Ground-state bootstrap of coupled anharmonic modes

On the whole of ℝ³, with ħ = 1, H = ½(p_x² + p_y² + p_z²) + V and
  V = −2x² + x⁴ + 0.5y² + 0.1y⁴ + z² + 0.25z⁴ + 0.5x²y² + 0.1x²z² − xyz − 0.5xz².
Bound the ground energy E₀ on both sides.

Bounds, including derived ones, are rounded outwards (lower ones down, upper ones up). Widths and growth factors come from the printed numbers.

The ground state is invariant under (y, z) → (−y, −z). The partial derivatives of V are
  V_x = 4x³ + xy² + 0.2xz² − yz − 0.5z² − 4x
  V_y = x²y + 0.4y³ − xz + y
  V_z = 0.2x²z + z³ − xy − xz + 2z
Stationarity, ⟨[H, O]⟩ = 0, gives
  O = xp_x: ⟨p_x²⟩ = 4⟨x⁴⟩ + ⟨x²y²⟩ + 0.2⟨x²z²⟩ − ⟨xyz⟩ − 0.5⟨xz²⟩ − 4⟨x²⟩
  O = yp_y: ⟨p_y²⟩ = ⟨x²y²⟩ + 0.4⟨y⁴⟩ − ⟨xyz⟩ + ⟨y²⟩
  O = zp_z: ⟨p_z²⟩ = 0.2⟨x²z²⟩ + ⟨z⁴⟩ − ⟨xyz⟩ − ⟨xz²⟩ + 2⟨z²⟩
  O = p_x: 4⟨x³⟩ + ⟨xy²⟩ + 0.2⟨xz²⟩ − ⟨yz⟩ − 0.5⟨z²⟩ − 4⟨x⟩ = 0
  O = yp_z − zp_y: −0.8⟨x²yz⟩ − 0.4⟨y³z⟩ + ⟨yz³⟩ − ⟨xy²⟩ − ⟨xyz⟩ + ⟨xz²⟩ + ⟨yz⟩ = 0
So E₀ = ⟨ε⟩, with ε = 3x⁴ + 1.5x²y² + 0.3x²z² + 0.3y⁴ + 0.75z⁴ − 2.5xyz − 1.25xz² − 4x² + y² + 2z².

Every state has ⟨O†O⟩ ≥ 0, and the ground state also has ⟨O†[H, O]⟩ ≥ 0, as O cannot lower its energy. For O = ∂_x + W, with a polynomial W, these are ⟨P⟩ ≥ 0 and ⟨N⟩ ≥ 0, where
  P = xV_x + W² − W_x, N = ½V_xx − 2WV_x + 0.5|∇W|², and likewise in the other variables.

From below:
  O = ∂_x + 0.5x + 0.2x² − 0.1yz − 0.5z²: P₁ = 4.04x⁴ + x²y² − 0.04x²yz + 0.01y²z² + 0.1yz³ + 0.25z⁴ + 0.2x³ − 1.1xyz − xz² − 3.75x² − 0.4x − 0.5
  O = ∂_y + 1.4y − 0.3xz: P₂ = x²y² + 0.09x²z² + 0.4y⁴ − 1.84xyz + 2.96y² − 1.4
  O = ∂_z + 1.5z − 0.3xy − 0.1xz: P₃ = 0.09x²y² + 0.06x²yz + 0.21x²z² + z⁴ − 1.9xyz − 1.3xz² + 4.25z² + 0.1x − 1.5
  ε − 0.5P₁ − 0.5P₂ − 0.5P₃ = 0.98x⁴ + 0.455x²y² − 0.01x²yz + 0.15x²z² + 0.1y⁴ − 0.005y²z² − 0.05yz³ + 0.125z⁴ − 0.1x³ − 0.08xyz − 0.1xz² − 2.125x² − 0.48y² − 0.125z² + 0.15x + 1.7
This equals 0.47 + Σ vᵀGv, where the positive pivots of G's Gaussian elimination show that it is a sum of squares:
  v = (z², yz, y², x², x, 1), G = [0.125, −0.025, −0.0551, 0.0468, −0.0231, −0.07985; −0.025, 0.1052, 0, −0.005, −0.04, 0; −0.0551, 0, 0.1, 0.2275, 0, −0.24; 0.0468, −0.005, 0.2275, 0.98, −0.05, −1.08; −0.0231, −0.04, 0, −0.05, 0.035, 0.075; −0.07985, 0, −0.24, −1.08, 0.075, 1.23], pivots ≈ 0.13, 0.10, 0.074, 0.13, 0.0069, 0.021
  v = (xz, z), G = [0.0564, −0.0269; −0.0269, 0.0347], pivots ≈ 0.056, 0.022
Hence E₀ ≥ 0.47.

From above:
  O = ∂_x + 2.5x: N₄ = −20x⁴ − 5x²y² − x²z² + 5xyz + 2.5xz² + 26x² + 0.5y² + 0.1z² + 1.125
  O = ∂_y + 1.6y: N₅ = −3.2x²y² − 1.28y⁴ + 3.2xyz + 0.5x² − 2.6y² + 1.78
  O = ∂_z + 2z: N₆ = −0.8x²z² − 4z⁴ + 4xyz + 4xz² + 0.1x² − 6.5z² − 0.5x + 3
  −ε − 0.152N₄ − 0.324N₅ − 0.264N₆ − 0.006V_x = 0.04x⁴ + 0.2968x²y² + 0.0632x²z² + 0.11472y⁴ + 0.306z⁴ − 0.024x³ − 0.006xy² − 0.3528xyz − 0.1872xz² − 0.1404x² − 0.2336y² + 0.006yz − 0.2962z² + 0.156x − 1.53972
This equals −1.87 + Σ vᵀGv:
  v = (z², yz, y², x², x, 1), G = [0.306, 0, −0.0109, 0.0316, −0.0936, −0.2246; 0, 0.0218, 0, 0, −0.0104, 0.003; −0.0109, 0, 0.11472, 0.0549, −0.003, −0.1168; 0.0316, 0, 0.0549, 0.04, −0.012, −0.0906; −0.0936, −0.0104, −0.003, −0.012, 0.0408, 0.078; −0.2246, 0.003, −0.1168, −0.0906, 0.078, 0.33028], pivots ≈ 0.31, 0.022, 0.11, 0.0093, 0.0068, 0.022
  v = (xy, z), G = [0.187, −0.166; −0.166, 0.153], pivots ≈ 0.19, 0.0056
Hence E₀ ≤ 1.87.

Give weight 1 to x, y and z and weight 2 to each momentum. Both conditions, for all O up to a total weight, and stationarity, for products of two such O, form a semidefinite program in the moments. Its least and greatest ⟨H⟩ bound E₀, and its duals are checked exactly. The width between the bounds is relative to the zero-point energy, E₀ − min V ≈ 2.30.

constraints | free moments | lower | upper | width | seconds
⟨V⟩ with position moments only | 18 | −1.0001 | none | — | 0.02
weight 2, without ⟨O†[H, O]⟩ ≥ 0 | 16 | 0.57 | none | — | 0.04
weight 2 (13 operators) | 24 | 0.57 | 1.77 | 0.52 | 0.05
weight 3 (32 operators) | 68 | 1.266 | 1.53 | 0.11 | 0.3
weight 4 (71 operators) | 135 | 1.29771 | 1.339 | 0.018 | 4
weight 5 (140 operators) | 274 | 1.2980411 | 1.29826 | 9.5×10⁻⁵ | 60

Trial states give E₀ ≤ 1.321 (Hartree product) and E₀ ≤ 1.2980463 (24 oscillator states a variable). The bootstrap's upper bound passes the first at weight 5.

With constraints left out at weight 3, each bound's distance from the opposite end of the best interval, [1.2980411, 1.2980463], grows by the factor in brackets:

restriction | lower | upper
no O above weight 2 mixes three variables | 1.266 (×1.0) | 1.54 (×1.0)
⟨O†[H, O]⟩ ≥ 0 only to weight 2, stationarity kept | 0.57 (×23) | 1.77 (×2.0)
⟨O†O⟩ only to weight 2 | 0.57 (×23) | 1.74 (×1.9)
no O of weight 3 acts on y | 1.16 (×4.3) | 1.59 (×1.3)
no O of weight 3 acts on z | 1.14 (×4.9) | 1.64 (×1.5)

The same constraints bound other means. The further columns are uncertified.

mean of | certified at weight 3 | a loose optimum at weight 2, without ⟨O†[H, O]⟩ ≥ 0 | Hartree product state
x | [−0.32, 0.52] | 0.022 | 0.17
x² | [0.43, 0.73] | 0.98 | 0.54
y² | [0.356, 0.381] | 0.37 | 0.36
z² | [0.285, 0.333] | 0.34 | 0.30
x²y² | [0.14, 0.26] | 0.36 | 0.19
yz | [−0.017, 0.047] | 0.011 | 0 within 10⁻⁴
x²z² | [0.13, 0.26] | 0.34 | 0.16
x⁴ | [0.54, 0.94] | 0.96 | 0.64
p_x² | [0.58, 1.08] | 0.27 | 0.63

The covariance of x² and y² is in [−0.14, 0.11], which leaves its sign open. The variance of y is at least 0.356, so the dipole sum rule makes its polarizability at least 4 × 0.356² ≥ 0.506. The harmonic approximation min V + ½Σω, with min V ≈ −1 and ω ≈ 0.72, 1.64, 2.83, gives 1.595, which is provably too high.